One proton and six neutrons in the 0g9/2 shell with pairing and a quadrupole force: bounds on the lowest I = 17/2, T = 5/2 level

One proton and six neutrons occupy one j = 9/2 orbit, a finite basis of 20 states, as in the simplest model of ⁸⁷Nb on a ⁸⁰Zr core. In MeV,
H = −3 n₀ − 0.88 n₁ − 0.65 n₂ − 0.35 n₃ − 0.02 n₄ + 0.29 n₅ + 0.48 n₆ + 0.48 n₇ + 0.18 n₈ − 0.55 n₉,
where n_J counts the pairs of angular momentum J = 0, …, 9 (isospin 1 for even J, 0 for odd). The pair energies are those of a quadrupole–quadrupole attraction, rounded, with a further 2 MeV of attraction for J = 0. Bound E, the lowest of the twelve levels with total spin I = 17/2 and isospin T = 5/2.

Bounds are rounded outwards (lower ones down, upper ones up), and the certificate's collected terms down. Gaps and percentages come from the printed numbers.

⟨H⟩ depends only on the mean n_J ≥ 0, so minimizing it under any conditions that every state obeys bounds E from below. There are 7·6/2 = 21 pairs, so E ≥ 21·(−3) = −63. Written as a sum over pairs, T² fixes Y = n₀ + n₂ + n₄ + n₆ + n₈ at T(T + 1)/2 + 3·7·5/8 = 35/2. Likewise I² fixes X = 2 n₁ + 6 n₂ + 12 n₃ + 20 n₄ + 30 n₅ + 42 n₆ + 56 n₇ + 72 n₈ + 90 n₉ at I(I + 1) + 7·5·j(j + 1) = 323/4 + 3465/4 = 947. These sum rules give −26.52, at n₀ = 157/18, n₈ = 79/9 and n₉ = 7/2.

The square of the rank-k multipole operator (k = 2, …, 9) can't be negative. Recoupled into pairs, it is G_k = 7 + 2 Σ R_k(J) n_J ≥ 0, with R_k(J) = −10(−1)^J{9/2 9/2 J; 9/2 9/2 k} (a 6j symbol). The isovector one (k ≥ 1) is G′_k = 21 + 2 (Σ_(J even) − 3 Σ_(J odd)) R_k(J) n_J ≥ 0. The SO(5) quasi-spin Casimir gives n₀ = [(7 − v)(19 − v)/4 + t(t + 1) − 35/4]/10 at seniority v and reduced isospin t. State counting allows (v, t) = (3, 3/2), (3, 1/2), (5, 5/2) and (5, 3/2), with n₀ = 11/10, 4/5, 7/10 and 1/5, so 1/5 ≤ n₀ ≤ 11/10.

Of these 19 inequalities the minimum violates eight. Each step imposes the violated one that raises the bound most. Only the closest runners-up are named, and bounds come from the unrounded minima.
1. Imposing n₀ ≤ 11/10 gives E ≥ −9.18, at n₀ = 11/10, n₂ ≈ 8.315, n₈ ≈ 8.085 and n₉ = 7/2. In its place, G₃ (which was −17) would give −12.42, G₅ (which was −14) would give −14.32 and G₉ (which was −10) would give −17.41.
2. G₃ = 7 − (6006 n₀ + 4550 n₁ + 2093 n₂ − 555 n₃ − 2429 n₄ − 2709 n₅ − 1120 n₆ + 1568 n₇ + 2940 n₈ − 1764 n₉)/3003 is −6.85 there. Imposing G₃ ≥ 0 gives E ≥ −7.19, at n₀ = 11/10, n₂ ≈ 4.866, n₄ ≈ 4.378, n₈ ≈ 7.156 and n₉ = 7/2. In its place, G₉ (which was −4.3) would give −8.11, G′₁ (which was −5.6) would give −8.87 and G′₃ (which was −1.1) would give −9.04.
3. G₉ = 7 − (92378 n₀ − 75582 n₁ + 50388 n₂ − 27132 n₃ + 11628 n₄ − 3876 n₅ + 969 n₆ − 171 n₇ + 19 n₈ − n₉)/46189 is −1.61 there. Imposing G₉ ≥ 0 gives E ≥ −6.60, at n₀ = 11/10, n₁ ≈ 0.39803, n₂ ≈ 3.8385, n₄ ≈ 5.0083, n₈ ≈ 7.5532 and n₉ ≈ 3.1020. In its place, G′₁ (which was −5.6) would give −6.60.
4. G₄ = 7 + (2574 n₀ + 1534 n₁ + 39 n₂ − 1041 n₃ − 1051 n₄ − 51 n₅ + 984 n₆ + 664 n₇ − 1116 n₈ + 324 n₉)/1287 is −0.0679 there. Imposing G₄ ≥ 0 gives E ≥ −6.58, at n₀ = 11/10, n₁ ≈ 0.398, n₂ ≈ 3.84, n₄ ≈ 4.98, n₆ ≈ 0.0391, n₈ ≈ 7.54 and n₉ ≈ 3.10.
Now all 19 hold. For a certificate, subtract the conditions with rounded multipliers, collect terms, and give all 21 pairs the lowest coefficient:
H ≥ H − 2.01 (11/10 − n₀) − 0.2015 G₃ − 0.4283 G₉ − 0.1856 G₄ − 1.413 (Y − 35/2) − 0.008884 (X − 947)
≥ 25.2218 − 1.5146 n₀ − 1.5146 n₁ − 1.5143 n₂ − 0.5954 n₃ − 1.5143 n₄ − 0.1869 n₅ − 1.5142 n₆ − 0.0097 n₇ − 1.5143 n₈ − 1.5147 n₉
≥ 25.2218 − 21·1.5147 ≥ −6.59. The unrounded certificate, which isn't printed, proves the stronger −6.58.
Leaving out one group at a time, the linear program falls to −8.87 without the odd-rank G_k, to −8.62 without seniority and to −6.60 without the even-rank G_k, and can spare the G′_k.

Trial states in this sector bound E from above. One of greatest G₂, with n_J ≈ 0.40, 0.40, 3.22, 0.38, 3.20, 0.31, 3.88, 0.59, 6.80, 1.81, gives E ≤ −1.36. The best I = 17/2, T = 5/2 vector in 50 determinants (20 ms), with n_J ≈ 0.94, 0.31, 2.00, 0.51, 3.38, 0.49, 4.60, 0.54, 6.58, 1.66, gives E ≤ −1.76. The best vector's excess of 4.83 MeV over −6.59 comes from the certificate's terms (multiplier times value in the unrounded state), led by 0.4283·2.83 for G₉ (25%), 0.1856·4.62 for G₄ (18%), 1.505·0.538 for n₇ (17%), 1.3278·0.486 for n₅ (13%) and 0.2015·2.49 for G₃ (10%).

For O of the form a†a†a† (T1) or a†a†a (T2), the three-body terms of O†O + OO† ≥ 0 cancel, which leaves 49 matrix conditions on the n_J, of size ≤ 10. Step 4 violates 14, above all T2 at rank 3/2 and isospin 1/2. That one implies 36 n₀ + 20 n₁ + 3 n₂ + n₃ + 4 n₄ + 30 n₅ + 87 n₆ + 25 n₇ − 55 n₈ + 35 n₉ ≥ 0, where step 4 has −224, and this cut alone gives −5.90. With all 49, a minimum (uncertified) has n_J ≈ 1.10, 0.45, 2.90, 0.48, 3.68, 0.00, 2.95, 0.002, 6.86, 2.57.
conditions | E ≥ | gap | time
sum rules | −26.52 | 971% | <1 ms
linear program | −6.58 | 189% | 2 ms
+ T1 | −6.54 | 187% | 20 ms
+ T2 | −4.59 | 111% | 60 ms
Gaps to the upper bound are shares of the 2.55 MeV of binding below 0.79, the mean energy of all T = 5/2 states. So −4.59 ≤ E ≤ −1.76 MeV, with the lower bound from the T2 row, whose own certificate isn't printed.

For 7 nucleons and I = 17/2, each isospin has its own value of Y, and so its own two lower bounds and upper bound:
T | levels | linear program | + T1, T2 | E ≤
1/2 | 67 | −11.03 | −8.93 | −5.71
3/2 | 49 | −9.40 | −7.36 | −4.67
5/2 | 12 | −6.58 | −4.59 | −1.76
7/2 | 1 | 0.57 | 1.07 | 1.67
The best trial state has T = 1/2, but these figures don't exclude T = 3/2 as the lowest.